Electrons at fillings 1/7, 3/10 and 3/7 of graphene's N = 1 Landau level, above a metal gate

Spin-polarized electrons on the infinite plane are confined to graphene's N = 1 Landau level, with ν particles per flux quantum. Lengths are in magnetic lengths ℓ, and energies in e²/ℓ. A metal plane at distance 1.5 gives each charge an opposite image. The pair potential is v(r) = 1/r − 1/√(r² + 9), with transform v̂(k) = 2π(1 − exp(−3k))/k. The level's form factor is F = 1 − (1/4)x, with x = k². We bound ε, the least interaction energy per particle less the uniform mean field, in this projected model.

Bounds are rounded outwards: lower ones and their terms down, and upper ones (the trial states' energies) up. Gaps and percentages come from the printed numbers.

The guiding centres Rⱼ have a structure factor s = ⟨|Σⱼ exp(ik·Rⱼ)|²⟩/N ≥ 0, averaged over angles and without the mean density's peak. Write x = k² and [f] = ∫s f exp(−x/2) dx. A particle has on average aₘ = 2ν − 2(−1)ᵐ + [Lₘ] ≥ 0 partners of relative angular momentum m, with Laguerre's Lₘ(x). The statistics make aₘ = 0 for even m. With U = (1 − (1/4)x)² v̂/(4π), ε = ε₀ + [U]/2, where ε₀ = −½∫U exp(−x/2) dx = −0.28897, rounded down. Since s ≥ 0, any W ≤ U has [W] ≤ [U]. A certificate is a W whose moment the constraints bound from below. Interval arithmetic proves each inequality for all x > 0.

Those are the pair constraints. For three-fermion operators O, ⟨O†O + OO†⟩ ≥ 0 gives matrix conditions on the same unknowns. T2 is for a pair with odd m and a hole with angular momentum j about it, up to some m + j. Its diagonal is aₘ/4 + [ψ] ≥ 1, where ψ = 2(i!/(i + l)!) xˡ Lᵢ⁽ˡ⁾(x)² exp(−x/2), i = min(m, j) and l = |m − j|. T1 is for three particles, up to some total angular momentum, and starts with 3a₁ + a₃ ≥ 16 − 16/(3ν).

ν = 1/7.
W = 0.293L₀ + 0.143L₁ + 0.063L₂ + 0.016L₃ = 0.515 − 0.317x + 0.111x²/2 − 0.016x³/6 ≤ U

x | 0.5 | 1 | 1.5 | 2 | 4 | 7.3 | 10 | 15
U | 0.4765 | 0.2672 | 0.1554 | 0.0871 | 0 | 0.1259 | 0.3557 | 0.9763
W | 0.3700 | 0.2508 | 0.1554 | 0.0817 | −0.0357 | 0.1211 | 0.2283 | −0.7525

So [W] = 0.394 − 1.03ν + 0.143a₁ + 0.016a₃, and ε ≥ −0.28897 + 0.12342 = −0.16555.

ν = 3/10. Use T2 for m = 1 and j = 2, with ψ = x(2 − x)² exp(−x/2). The optimum with pair constraints alone violates it, with a₁/4 + [ψ] = 0.909.
W = 0.2326L₀ + 0.107025L₁ + 0.0376L₂ + 0.0035L₃ + 0.0181ψ = 0.380725 − 0.192725x + 0.0481x²/2 − 0.0035x³/6 + 0.0181ψ ≤ U

x | 0.5 | 1 | 2.2 | 4 | 6.3 | 12.2
U | 0.4765 | 0.2672 | 0.0675 | 0 | 0.0658 | 0.6016
W | 0.3062 | 0.2224 | 0.0675 | −0.0035 | 0.0656 | 0.6014

So [W] = 0.33745 − 0.76145ν + 0.1025a₁ + 0.0035a₃ + 0.0181(a₁/4 + [ψ] − 1), and ε ≥ −0.28897 + 0.05450 = −0.23447.

ν = 3/7.
W = 0.2206L₀ + 0.0952L₁ + 0.0424L₂ + 0.0088L₃ = 0.367 − 0.2064x + 0.0688x²/2 − 0.0088x³/6 ≤ U

x | 0.5 | 1 | 2 | 2.9 | 4 | 6.4 | 10 | 15
U | 0.4765 | 0.2672 | 0.0871 | 0.0221 | 0 | 0.0711 | 0.3557 | 0.9763
W | 0.2722 | 0.1935 | 0.0801 | 0.0220 | −0.0021 | 0.0706 | 0.2763 | 0.0610

So [W] ≥ 0.03471 + 0.0688a₁ + 0.0088(3a₁ + a₃ − 32/9), and ε ≥ −0.28897 + 0.01735 = −0.27162.

Upper bounds come from Hartree–Fock states. Uniform occupation gives νε₀, and each density wave adds its direct energy less its exchange. Each crystal starts as named and is iterated towards self-consistency, which changes its pattern where marked. One crystal that converged poorly is left out.

State | ν = 1/7 | ν = 3/10 | ν = 3/7
uniform occupation | −0.0412 | −0.0866 | −0.1238
stripes | −0.1169 (period 5.2) | −0.1795 (period 4.3) | −0.2083 (period 4)
triangular Wigner crystal | −0.1396 | −0.2055 | −0.2222
triangular crystal of 2-particle bubbles | −0.1310 (relaxed to a honeycomb) | −0.1522 | −0.2019
triangular crystal of 3-particle bubbles | – | – | −0.1741

Optimized lower bounds follow, first from the pair constraints up to a given m, and last with one group of them left out.

Constraints | ν = 1/7 | ν = 3/10 | ν = 3/7 | Time
s ≥ 0 alone | −0.2890 | −0.2890 | −0.2890 | –
m ≤ 1 | −0.2408 | −0.2722 | −0.2866 | 0.03 s
m ≤ 3 | −0.1650 | −0.2370 | −0.2781 | 0.06 s
m ≤ 5 | −0.1505 | −0.2363 | −0.2744 | 0.04 s
m ≤ 7 | −0.1461 | −0.2356 | −0.2744 | 0.05 s
m ≤ 11 | −0.1445 | −0.2354 | −0.2735 | 0.08 s
m ≤ 15 | −0.1445 | −0.2352 | −0.2735 | 0.09 s
m ≤ 19 | −0.1444 | −0.2352 | −0.2735 | 0.09 s
pairs and T1 to 15 | −0.1444 | −0.2352 | −0.2696 | 0.2 s
pairs and T2 to 4 | −0.1444 | −0.2340 | −0.2731 | 0.1 s
pairs and T2 to 10 | −0.1444 | −0.2281 | −0.2571 | 0.3 s
pairs and T1 to 15 and T2 to 16 | −0.1443 | −0.2263 | −0.2557 | 1.0 s
m ≤ 19 without the statistics' zeros | −0.1445 | −0.2356 | −0.2764 | –
m ≤ 19 without aₘ ≥ 0 | −0.2814 | −0.2828 | −0.2839 | –

With gaps relative to the best trial state's gain over uniform occupation:
At ν = 1/7, −0.1443 ≤ ε ≤ −0.1396 (4.8%); T1 and T2 close 2.1% of the gap that pairs leave.
At ν = 3/10, −0.2263 ≤ ε ≤ −0.2055 (17%); T1 and T2 close 30% of the gap that pairs leave.
At ν = 3/7, −0.2557 ≤ ε ≤ −0.2222 (34%); T1 and T2 close 35% of the gap that pairs leave.

The first amplitudes at the relaxations' optima are uncertified, and 0 means under 0.0005.

m | 1 | 3 | 5 | 7
pseudopotential Vₘ | 0.248 | 0.0880 | 0.0451 | 0.0284
ν = 1/7: aₘ with pair constraints | 0 | 0 | 0 | 0
with T1 and T2 | 0 | 0 | 0 | 0
in the best trial state | 0 | 0.01 | 0.10 | 0.39
ν = 3/10: aₘ with pair constraints | 0 | 0 | 3.73 | 2.56
with T1 and T2 | 0 | 0.80 | 2.54 | 1.28
in the best trial state | 0.17 | 1.05 | 1.92 | 1.68
ν = 3/7: aₘ with pair constraints | 0 | 2.89 | 3.65 | 0
with T1 and T2 | 0.25 | 3.03 | 1.87 | 0.92
in the best trial state | 0.74 | 2.22 | 2.08 | 1.27